A perturbation series with a proved remainder for a linear rotor in an axial field

(a) A linear rotor has H = L² + V with V = gP and P = 3 cos θ − cos²θ, in units of its rotational constant. E₀ is its lowest energy. Enclose E₀ for every g ≥ 0.
(b) As in (a), with P = 3 cos θ − 2 cos²θ.

Bounds are rounded outwards (lower ones down, upper ones up). Percentage gaps come from the rounded numbers as printed.

(a) The ground state has no node, so work among functions of θ alone. Here ∇²ψ = ψ″ + ψ′ cot θ, with weight sin θ. Put c = cos θ ∈ [−1, 1].

For W = w(c) sin θ, E₀ lies between the extremes of the local energy of exp(−∫W), U = V + div W − W², where div W = 2cw − (1 − c²)dw/dc. Expand W = gW₁ + g²W₂, and make U constant order by order. At order k, div Wₖ must be a source's mean minus that source, where ⟨cⁿ⁺²⟩/⟨cⁿ⟩ = (n + 1)/(n + 3) and odd moments vanish.

Order 1. The source is P = 3c − c², with mean −1/3. So div W₁ = c² − 3c − 1/3 and W₁ = (c/3 − 3/2) sin θ.

Order 2. The source is −W₁² = c⁴/9 − c³ + 77c²/36 + c − 9/4, with mean 1/45 + 77/108 − 9/4 = −409/270. So div W₂ = −c⁴/9 + c³ − 77c²/36 − c + 397/540 and W₂ = (−c³/45 + c²/4 − 397c/540 − 1/4) sin θ.

What remains is U = −g/3 − 409g²/270 + g³A − g⁴W₂², with A = −2W₁W₂ = −2c⁶/135 + 7c⁵/30 − 397c⁴/324 + 65c³/36 + 806c²/405 − 367c/180 − 3/4. Now
  A + 5/4 = (c − 1/3)²[(c + 1)[(1 − c)[(2/135)(c − 181/24)² + 9599/38880] + 3755/2916] + 839/4374] + (1/4)(c − 8/9)² + 335/19683 ≥ 0
  5/6 − A = (c + 3/4)²[(1 − c)[(1 − c)[(2/135)(c − 61/8)² + 3529/12960] + 4067/2592] + 7/17280] + (1/2)(c + 1/4)² + (1331c/69120 + 2911/92160) ≥ 0
and as |cⁿ sin θ| ≤ √(nⁿ/(n + 1)ⁿ⁺¹), |W₂| ≤ (1/540)(9√3/4 + 30√3 + 397/2 + 135) ≤ √(3/5). So
  −g/3 − 409g²/270 − 5g³/4 − 3g⁴/5 ≤ E₀ ≤ −g/3 − 409g²/270 + 5g³/6

At three couplings, the last bounds on E₀ and their gap as a share of the second-order term are
g | lower | upper | numerical (uncertified) | size of that term | gap
1/16 | −0.02707 | −0.02654 | −0.02682 | 0.00592 | 9.0%
1/4 | −0.200 | −0.164 | −0.180 | 0.0947 | 38%
1 | −3.70 | −1.01 | −1.59 | 1.51 | 178%

(b) Order 1. The source is P = 3c − 2c², with mean −2/3. So div W₁ = 2c² − 3c − 2/3 and W₁ = (2c/3 − 3/2) sin θ.

Order 2. The source is −W₁² = 4c⁴/9 − 2c³ + 65c²/36 + 2c − 9/4, with mean 4/45 + 65/108 − 9/4 = −421/270. So div W₂ = −4c⁴/9 + 2c³ − 65c²/36 − 2c + 373/540 and W₂ = (−4c³/45 + c²/2 − 373c/540 − 1/2) sin θ.

What remains is U = −2g/3 − 421g²/270 + g³A − g⁴W₂², with A = −2W₁W₂ = −16c⁶/135 + 14c⁵/15 − 373c⁴/162 + 17c³/36 + 1588c²/405 − 253c/180 − 3/2. Now
  A + 7/4 = (c − 1/6)²[(c + 1)[(1 − c)[(16/135)(c − 181/48)² + 8447/19440] + 9829/14580] + 19411/17496] + (89171/629856 − 1147c/11664) ≥ 0
  16/25 − A = (c + 4/5)²[(1 − c)[(1 − c)[(16/135)(c − 299/80)² + 77341/162000] + 210397/202500] + 45569/405000] + (1/8)(c + 2/5)² + (63427c/5062500 + 22679/1265625) ≥ 0
and as |cⁿ sin θ| ≤ √(nⁿ/(n + 1)ⁿ⁺¹), |W₂| ≤ (1/540)(9√3 + 60√3 + 373/2 + 270) ≤ √(6/5). So
  −2g/3 − 421g²/270 − 7g³/4 − 6g⁴/5 ≤ E₀ ≤ −2g/3 − 421g²/270 + 16g³/25

At three couplings, the last bounds on E₀ and their gap as a share of the second-order term are
g | lower | upper | numerical (uncertified) | size of that term | gap
1/32 | −0.022411 | −0.022336 | −0.022376 | 0.00152 | 4.9%
1/8 | −0.1115 | −0.1064 | −0.1088 | 0.0244 | 21%
1/2 | −1.02 | −0.64 | −0.75 | 0.390 | 97%